The saturation field of the spin-½ Heisenberg twisted AB₂ chain

Each cell n ∈ ℤ has spins aₙ, bₙ and cₙ of length ½ (ħ = 1), and

H = H₀ − h Sᶻ_total, with H₀ = Σₙ [aₙ·bₙ + cₙ·aₙ₊₁ − 1.5 (aₙ·cₙ + bₙ·aₙ₊₁)].

Bracket h_sat, the least h at which the polarized state is a ground state.

Bounds are rounded outwards (lower ones down, upper ones up), but values after ≈ are rounded to the nearest.

The polarized state has ⟨H₀⟩ = 2 × 1/4 − 2 × 1.5 × 1/4 = −0.25 per cell. A magnon (one spin lowered by a step) of momentum k costs an eigenvalue of h + T, where the Hermitian matrix T has

T_aa = 0.5, T_bb = 0.25, T_cc = 0.25, T_ab = 0.5 − 0.75 e^(−ik), T_ac = −0.75 + 0.5 e^(−ik), T_bc = 0.

With u = cos k, det(h + T) = (h + 0.25)(h² + 0.75h + 1.5u − 1.5). This is h(h + 0.75)(h + 0.25) at k = 0 and (h + 0.25)(h² + 0.75h − 3) at k = π. Over all k, the largest root in h occurs at k = π. Below it a magnon lowers the energy, so h_sat ≥ h₁ = (−3 + √201)/8 ≈ 1.39718.

For each spin let ν = ½ − Sᶻ and β = S⁺. Then, summing the quadratic form over sites, H = const + β†(h + T)β + V, with

V = Σₙ [ν(aₙ)ν(bₙ) + ν(cₙ)ν(aₙ₊₁) − 1.5 [ν(aₙ)ν(cₙ) + ν(bₙ)ν(aₙ₊₁)]].

Magnons attract through ν(aₙ)ν(cₙ) and ν(bₙ)ν(aₙ₊₁), so h₁ might not suffice.

From above, H is the sum of the translates of

K = a₁·b₁ + c₁·a₂ − (3/2) (a₁·c₁ + b₁·a₂) − h[(1/2) (aᶻ₁ + aᶻ₂) + bᶻ₁ + cᶻ₁],

whose polarized state lies below all its states with 1, 2, 3 and 4 magnons beyond h ≈ 1.397181, 1.150, 0.447 and 0.000, so h_sat ≤ 1.39719.

So 1.39718 ≤ h_sat ≤ 1.39719, which is within 0.00001 of h₁.

With coupling g on aₙ·cₙ + bₙ·aₙ₊₁, the cluster c₁…b₃ confirms each h₁ as h_sat to 0.00001:

g | h₁ | reached at
−0.375 | (15 + √993)/32 ≈ 1.4535 | k = π
−0.75 | (3 + √393)/16 ≈ 1.4265 | k = π
−2.25 | (−15 + 9√17)/16 ≈ 1.3817 | k = π
−3 | (−3 + √33)/2 ≈ 1.3723 | k = π
−4.5 | (−21 + 3√113)/8 ≈ 1.3613 | k = π